Sturmian bounds for Li₆H₈²⁵⁺ as an octahedron with a larger concentric cube

Nuclei 1–6 (charge 3) are 0.4 from the origin along ±x, ±y and ±z; nuclei 7–14 (charge 1) are 0.6 from the origin along (±1,±1,±1). They are held fixed. An electron in ℝ³, at distances r₁, …, r₁₄ from them, has H = −½Δ − 3/r₁ − … − 3/r₆ − 1/r₇ − … − 1/r₁₄ in atomic units. We enclose its ground energy E.

Bounds are rounded outwards (lower ones down, upper ones up), and the ratios Mv/v up for E's lower bound and down for its upper one. Gaps and percentages of −E come from the printed bounds.

The point group Oh makes the sites within {1–6} and {7–14} equivalent. The table gives the distances Rᵢⱼ, the potential of the other charges Zⱼ, and ⟨H⟩ (rounded up) in each nucleus's own 1s orbital. Distances, overlaps and matrices are shown rounded, but used unrounded.
site | to 1–6 | to 7–14 | Σ Zⱼ/Rᵢⱼ | 1s energy
1 | 0.566 (×4), 0.8 | 0.493 (×4), 0.893 (×4) | 37.6 | −38.9
7 | 0.493 (×3), 0.893 (×3) | 0.693 (×3), 0.980 (×3), 1.2 | 36.6 | −20.8
Site 1 gives E ≤ −38.9, and merging all 26 units of charge gives E ≥ −338.

In the inner product of −½Δ + k²/2, k/rᵢ = Σₙ Pᵢₙ/n, where Pᵢₙ projects on the n² Sturmians of shell n about site i (hydrogen orbitals, all with exponent k). So H ≥ −k²/2 exactly when K = Σ ZᵢPᵢₙ/n is at most k (Birman–Schwinger). Past shell N, replacing 1/n by 1/(N+1) raises K and gives a lower bound on E, while replacing it by 0 gives an upper bound. As Σₙ Pᵢₙ = 1, either leaves a finite matrix.

For N = 1, K ≤ 13 + ½Σ ZᵢPᵢ₁, and that sum's nonzero eigenvalues are those of Mᵢⱼ = S(Rᵢⱼ)Zⱼ, with the overlap S(R) = (1+kR)e^(−kR). For a positive v, the top one lies between the least and greatest (Mv)ᵢ/vᵢ (Collatz–Wielandt). At k = 14.7, S(0.493) = 0.0059, S(0.566) = 0.0023 and the rest are under 0.0005. With v = 1 the greatest ratio is 3.052. So K ≤ 13 + 3.052/2 ≤ 14.7, and E ≥ −108.045.
For the upper bound, K ≥ Σ ZᵢPᵢ₁. At k = 5.7, S(0.493) = 0.230, S(0.566) = 0.168, S(0.693) = 0.095, S(0.8) = 0.058, S(0.893) = 0.038, S(0.980) = 0.025 and S(1.2) = 0.0084. Here are M, with its columns summed over equivalent sites, and a v:
M | 1–6 | 7–14 | v | Mv/v
1 | 5.191 | 1.068 | 2 | 5.725
7 | 2.404 | 1.369 | 1 | 6.175
So K reaches 5.725 ≥ 5.7, and E ≤ −16.245.

For N = 2, K ≤ 26/3 + Σ Zᵢ(2Pᵢ₁/3 + Pᵢ₂/6). The ground state is positive, hence symmetric, which leaves 6 functions: the 1s, the 2s and the 2p that points away from the centroid, each summed over equivalent sites and divided by the root of their number. With w = kR, overlaps along a bond are e^(−w) times −2w²/3 (1s, 2s), 1+w−2w²/3+w³/3 (2s, 2s), 2w(1+w)/3 (1s, facing 2p), w(1+w−w²)/3 (2s, facing 2p), 1+w−w³/3 (parallel 2pσ) and 1+w+w²/3 (2pπ). At k = 11, let G be the Gram matrix, and d be 11 − 26/3 divided by 2Zᵢ/3 or Zᵢ/6. Then G ≤ diag(d) proves K ≤ k.
G | 1s on 1–6 | 2s on 1–6 | 2p on 1–6 | 1s on 7–14 | 2s on 7–14 | 2p on 7–14 | d
1s on 1–6 | 1.059 | −0.213 | −0.177 | 0.100 | −0.312 | −0.279 | 7/6
2s on 1–6 | −0.213 | 1.518 | 0.397 | −0.312 | 0.661 | 0.525 | 14/3
2p on 1–6 | −0.177 | 0.397 | 1.403 | −0.050 | 0.113 | 0.268 | 14/3
1s on 7–14 | 0.100 | −0.312 | −0.050 | 1.013 | −0.062 | −0.042 | 3.5
2s on 7–14 | −0.312 | 0.661 | 0.113 | −0.062 | 1.196 | 0.127 | 14
2p on 7–14 | −0.279 | 0.525 | 0.268 | −0.042 | 0.127 | 1.115 | 14
diag(d) − G has the positive pivots 0.108, 2.73, 2.77, 2.25, 10.7 and 10.8, so E ≥ −60.5.

More shells, with k tuned, give these bounds in interval arithmetic. Only functions invariant under Oh are needed, as the ground state is positive.
N | functions | tail 26/(N+1) | lower | upper | gap/(−E) | time
1 | 2 | 13 | −106 | −16 | 188% | 10 ms
2 | 6 | 26/3 | −59.6 | −28.1 | 66% | 10 ms
3 | 12 | 13/2 | −49.8 | −38.5 | 24% | 10 ms
4 | 21 | 26/5 | −48.4 | −44.9 | 7.3% | 10 ms
6 | 51 | 26/7 | −47.98 | −47.66 | 0.67% | 20 ms
8 | 100 | 26/9 | −47.91 | −47.78 | 0.27% | 20 ms
12 | 274 | 2 | −47.880 | −47.845 | 0.073% | 60 ms
16 | 581 | 26/17 | −47.873 | −47.857 | 0.033% | 0.3 s
20 | 1058 | 26/21 | −47.8699 | −47.8616 | 0.017% | 1.3 s
From N = 12 to 20 the gap falls like N^−2.8. The upper bound passes site 1's −38.9 by N = 4. An uncertified Ritz calculation in 692 Gaussians gives −47.8662.

A cut only misprices the weight beyond it. Here, uncertified, are the N = 20 trial state's weights ⟨Pᵢₙ⟩ in percent, the Gaussians' ⟨1/rᵢ⟩ = −∂E/∂Zᵢ, and the same derivative of the N = 2 lower bound.
site | n=1 | 2 | 3 | 4 | 5 | 6 | n>6 | ⟨1/rᵢ⟩ | at N=2
1 | 10.4 | 25.0 | 34.8 | 23.0 | 5.0 | 0.6 | 1.2 | 2.36 | 4.28
7 | 1.4 | 9.8 | 27.2 | 33.8 | 19.5 | 5.8 | 2.5 | 1.65 | 3.23
So ⟨−½Δ⟩ ≈ −47.87 + 18×2.36 + 8×1.65 ≈ 7.8. Cutting only some sites from 16 shells to 2 drops the lower bound from −47.88 to −52.24 for {1–6} (9.1% of −E) and −51.41 for {7–14} (7.4%).

Changing the charge of {1–6}, at N = 16:
charge | E
0.75 | [−17.8136, −17.8119]
1.5 | [−27.3286, −27.3250]
2.25 | [−37.4146, −37.4070]
3 | [−47.873, −47.857]
3.75 | [−58.601, −58.573]
4.5 | [−69.546, −69.500]
E is concave in it, with slope −6⟨1/r₁⟩. So the chords from 3 to 2.25 and 3.75 prove 2.3 ≤ ⟨1/r₁⟩ ≤ 2.39.